The lowest P° level of three bosons on a centre of charge 4, by projecting the repulsion

Three identical spinless bosons of unit mass and charge −1 move around a fixed charge Z = 4. In the continuum and in atomic units, H = Σᵢ(pᵢ²/2 − 4/rᵢ) + Σᵢ<ⱼ 1/rᵢⱼ. The sector P° has L = 1 and odd parity, with multiplets at E₁ ≤ E₂ ≤ …. Enclose E₁.

Bounds and ranges are rounded outwards (lower ends down, upper ends up), with the blocks' levels rounded down. The shares kept and each step's gap come from the printed numbers.

Without repulsion the orbitals lie at −8/n², and P° begins with 1s²2p at −18; 1s²3p at −16.889. So E₁ ≥ −18. As Z → ∞ the lowest level becomes 1s²2p. The hydrogenic Slater integrals of 1s²2p, in units of Z, are F⁰ = 5/8 for 1s²; F⁰ = 59/243, G¹ = 112/2187 for 1s2p.

For a projector P on pair functions, Cauchy–Schwarz gives 1/r₁₂ ≥ P(P r₁₂ P)⁻¹P (Bazley). With a single function this replaces ⟨1/r₁₂⟩ by 1/⟨r₁₂⟩. At Z = 4 the three pairs of 1s²2p P° are:
pair | number | ⟨1/r₁₂⟩ | ⟨r₁₂⟩ | share kept
1s² S | 1 | F⁰ = 2.500 | 0.5469 | 73%
1s2p P° | 2 | F⁰ + G¹/3 = 1.039 | 1.277 | 75%
Summed over pairs, that keeps 3.39 of a repulsion of 4.58.

Let P cover all pairs from 1s, 2p, so that a boson outside this set feels no repulsion. Lower all omitted orbitals of each l to the first of them, written for instance ≥3p (Fox). This comparison Hamiltonian splits into blocks. The inner block, with all three in the set, has two states, starting at −14.600. The others have infinitely degenerate levels. Here are the lowest few, one for each symmetry of the core, which is named by its largest component:
1s² S + ≥3p: −14.165 − 8/9 ≥ −15.054
1s2p P° + ≥2s: −9.217 − 8/4 ≥ −11.217
The first undercuts −14.600, so E₁ ≥ −15.054.

Next we add hydrogenic shells or compact orbitals r^(l+j) exp(−8r), j = 0, 1, …, whose one-boson levels are also replaced by lower bounds. Compact (1,1) means one s and one p in all. At each step E₁ lies above the lesser of the two block columns, and below full CI in the same orbitals, all verified in interval arithmetic. Gaps are relative to 3.855, the best CI energy's rise above −18, and times leave out the integrals and the other moves.
step | added | states | inner block's lowest level | lowest other block | CI | gap | seconds | other moves tried, and their gaps
1 | 1s, 2p | 2 | −14.600 | S + ≥3p at −15.054 | −13.423 | 42% | 0.07 | –
2 | 3p–4p | 21 | −14.689 | S + ≥5p at −14.481 | −13.984 | 18% | 0.03 | compact (1,1): 32%
3 | compact (1,1) | 52 | −14.385 | S + ≥5p at −14.175 | −14.047 | 8.8% | 0.03 | 5p: 18%
4 | compact (2,2,1) | 130 | −14.260 | S + ≥5p at −14.059 | −14.112 | 3.8% | 0.06 | 5p: 8.7%
5 | compact (3,3,2,1) | 325 | −14.214 | S + ≥5p at −14.023 | −14.134 | 2.1% | 0.2 | 5p: 3.8%; 3d: 3.6%
6 | compact (5,4,3,2) | 751 | −14.193 | S + ≥5p at −14.010 | −14.142 | 1.3% | 0.2 | 5p: 2.0%; 3d: 1.9%
7 | compact (7,6,5,4,3) | 2829 | −14.175 | S + ≥5p at −13.999 | −14.145 | 0.78% | 0.4 | 5p: 1.3%; 3d: 1.2%
8 | 3d | 3217 | −14.173 | S + ≥5p at −13.999 | −14.145 | 0.73% | 0.4 | 5p: 0.78%
9 | 4d | 3644 | −14.173 | S + ≥5p at −13.999 | −14.145 | 0.73% | 0.5 | 5p: 0.73%
Step 2 moves the limiting block's ≥3p to ≥5p, worth 8(1/9 − 1/25) = 0.569, and the bound, now set by the inner block, gains 0.365. Thus −14.173 ≤ E₁ ≤ −14.145, from step 9.

These diagnostics are uncertified, and use unrounded values. The last CI state's repulsion of 3.17 comes mainly from the pair symmetries below. The fourth column is the share that the projection misses in each step's own CI state. The last is how far the lowest inner level, whichever state that then is, falls if this symmetry's repulsion is dropped.
symmetry | pairs | repulsion | missed at steps 1–9 | fall
S | 1.00 | 2.19 | 27%, 26%, 6.3%, 2.8%, 1.9%, 1.5%, 1.0%, 1.0%, 1.0% | 2.32
P° | 2.00 | 0.971 | 25%, 3.4%, 2.9%, 2.2%, 1.6%, 1.2%, 0.55%, 0.29%, 0.27% | 1.51
In all 0.026 is missed, 90% of it in S pairs, against a last gap of 0.028. Traces aside, the CI state (in brackets, the inner block's) has 1.997 (1.998) s and 1.002 (1.002) p bosons, and in unscreened orbitals it includes 51% (53%) 1s²2p and 47% (45%) 1s²3p.

The P° continuum starts at the lowest S level of two bosons, which a separate calculation puts in [−13.656, −13.655]. So E₁ is bound by 0.489 to 0.518. With the inner block's next level in place of its lowest, the lower bound on E₂ first clears −14.145 at step 4, with −14.059, and reaches −13.999 at step 7, which proves E₂ − E₁ ≥ 0.146.

Beyond first order, Δ = E₁ + (9/8)Z² − 1.14474Z lies in [−0.752, −0.723]. Projection and CI at other charges give:
Z = 6 (1s, 2p–4p, 3d + 25 compact): E₁ in [−34.422, −34.364], Δ in [−0.791, −0.732]
Z = 10 (1s, 2p–5p + 25 compact): E₁ in [−101.905, −101.792], Δ in [−0.853, −0.739]